Limits on short-range order in an alloy on the fcc lattice

The infinite fcc lattice consists of the integer points (x, y, z) with x + y + z even, with metric R² = x² + y² + z². A fraction θ of the sites hold solute atoms (n = 1), and the rest host atoms (n = 0). Each symmetry class of pairs has a mean P = ⟨nᵢnⱼ⟩ and a Warren–Cowley parameter α = (P − θ²)/(θ − θ²).

class | R² | example | pairs per site
1 | 2 | (0,0,0) to (1,1,0) | 6
3 | 6 | (0,0,0) to (2,1,1) | 12

Bound α₃ from both sides, over all arrangements with (θ, α₁) = (1/2, 0.3), (1/3, 0.4), (2/5, 0.75) or (1/3, −0.15).

An inequality that holds in every state of a small cluster can be averaged over all the cluster's symmetry images. That makes it a linear constraint on the moments (θ, P₁, P₃) in any configuration, periodic or not. Below, a, b, c, … are the values on a cluster's sites, in order, and brackets give the classes of their pairs. Coexisting domains of periodic structures attain any weighted mean of their moments.

For (1/2, 0.3), P = (1 + α)/4.
On the equilateral triangle a (0,0,0), b (1,1,0), c (1,0,1) [all pairs in class 1], the integer N = a+b+c has ⟨N⟩ = 3θ and ⟨N²⟩ = 3θ + 6P₁, so (N−1)(N−2) ≥ 0 gives L₁ = 1 − 3θ + 3P₁ ≥ 0.
P₁ = (3θ + L₁ − 1)/3 ≥ 1/6, so α₁ ≥ −1/3. Let I be solute atoms only where y ≡ 0 mod 2 (2-site cell, L1₀ order), with moments (1/2, 1/6, 1/6). Pure I attains it.
On (0,0,0), (1,1,0) [in class 1], L₂ = ⟨a(1−b)⟩ = θ − P₁ ≥ 0.
P₁ = θ − L₂ ≤ 1/2, so α₁ ≤ 1. Let II be the pure host, with moments (0, 0, 0). Let III be the pure solute, with moments (1, 1, 1). The mixture (1/2) II + (1/2) III attains it.

Now fix α₁ = 0.3, so that P₁ = 13/40.
On the equilateral triangle a (1,2,−1), b (0,0,0), c (2,1,1) [all pairs in class 3], (a+b+c−1)(a+b+c−2) ≥ 0 gives L₃ = 1 − 3θ + 3P₃ ≥ 0.
P₃ = (3θ + L₃ − 1)/3 ≥ 1/6, so α₃ ≥ −1/3. Let IV be solute atoms only where z ≡ 0, 1 mod 4 (4-site cell, space group P4/nmm), with moments (1/2, 1/3, 1/6). The mixture (1/20) I + (19/20) IV attains it.
On (2,0,0), (1,1,0), (0,−1,1) [ab in class 1; ac, bc in 3], (a+b−c)(a+b−c−1) ≥ 0 gives L₄ = θ + P₁ − 2P₃ ≥ 0.
P₃ = (θ + P₁ − L₄)/2 ≤ 33/80, so α₃ ≤ 13/20. Let V be solute atoms only where 2x + z ≡ 0, 1 mod 4 (4-site cell, chalcopyrite-like order), with moments (1/2, 1/6, 1/3). The mixture (19/80) II + (21/40) V + (19/80) III attains it. These bounds on α₃ span 49% of a lone pair's range, −1 to 1.

For (1/3, 0.4), P = (1 + 2α)/9, so P₁ = 1/5.
On the centred triangle a (0,1,−1), b (−1,−1,0), c (0,0,0), d (1,0,1) [ac, bc, cd in 1; ab, ad, bd in 3], N = a+b−c+d has ⟨N⟩ = 2θ and ⟨N²⟩ = 4θ − 6P₁ + 6P₃, so N(N−1) ≥ 0 gives L₅ = θ − 3P₁ + 3P₃ ≥ 0.
P₃ = (3P₁ + L₅ − θ)/3 ≥ 4/45, so α₃ ≥ −1/10. Let VI be solute atoms only where z ≡ 0 mod 3 (3-site cell, space group I4/mmm), with moments (1/3, 1/9, 0). The mixture (4/15) II + (1/5) VI + (8/15) IV attains it.
P₃ = (θ + P₁ − L₄)/2 ≤ 4/15, so α₃ ≤ 7/10. The mixture (7/15) II + (2/5) V + (2/15) III attains it. These bounds on α₃ span 53% of a lone pair's range, −1/2 to 1.

For (2/5, 0.75), P = (4 + 6α)/25, so P₁ = 17/50.
On (0,0,0), (1,1,0), (−1,0,1) [ab, ac in 1; bc in 3], (b+c−a)(b+c−a−1) ≥ 0 gives L₆ = θ − 2P₁ + P₃ ≥ 0.
P₃ = 2P₁ + L₆ − θ ≥ 7/25, so α₃ ≥ 1/2. The mixture (21/50) II + (9/25) IV + (11/50) III attains it.
P₃ = (θ + P₁ − L₄)/2 ≤ 37/100, so α₃ ≤ 7/8. The mixture (51/100) II + (9/50) V + (31/100) III attains it. These bounds on α₃ span 23% of a lone pair's range, −2/3 to 1. They rule out α₃ = 0.

For (1/3, −0.15), P = (1 + 2α)/9, so P₁ = 7/90.
On the tetrahedron a (0,−1,−1), b (2,0,0), c (1,1,0), d (1,0,1) [bc, bd, cd in 1; ab, ac, ad in 3], N = a+b+c+d has ⟨N⟩ = 4θ and ⟨N²⟩ = 4θ + 6P₁ + 6P₃, so (N−1)(N−2) ≥ 0 gives L₇ = 1 − 4θ + 3P₁ + 3P₃ ≥ 0.
P₃ = (4θ + L₇ − 1 − 3P₁)/3 ≥ 1/30, so α₃ ≥ −7/20. Let VII be solute atoms only at (0,0,0), with periods (2,0,0), (0,2,0), (0,0,2) (4-site cell, L1₂ order), with moments (1/4, 0, 0). The mixture (2/5) VII + (2/5) VI + (1/5) I attains it.
On the sites of L₇, N = b+c+d−a has ⟨N⟩ = 2θ and ⟨N²⟩ = 4θ + 6P₁ − 6P₃, so N(N−1) ≥ 0 gives L₈ = θ + 3P₁ − 3P₃ ≥ 0.
P₃ = (θ + 3P₁ − L₈)/3 ≤ 17/90, so α₃ ≤ 7/20. Let VIII be solute atoms only where 2x + z ≡ 0 mod 4 (4-site cell, D0₂₂ order), with moments (1/4, 0, 1/12). The mixture (2/15) II + (2/5) VIII + (7/15) V attains it. These bounds on α₃ span 47% of a lone pair's range, −1/2 to 1.

The searches whose results were kept took 0.02 s, with candidate clusters and inequalities already listed.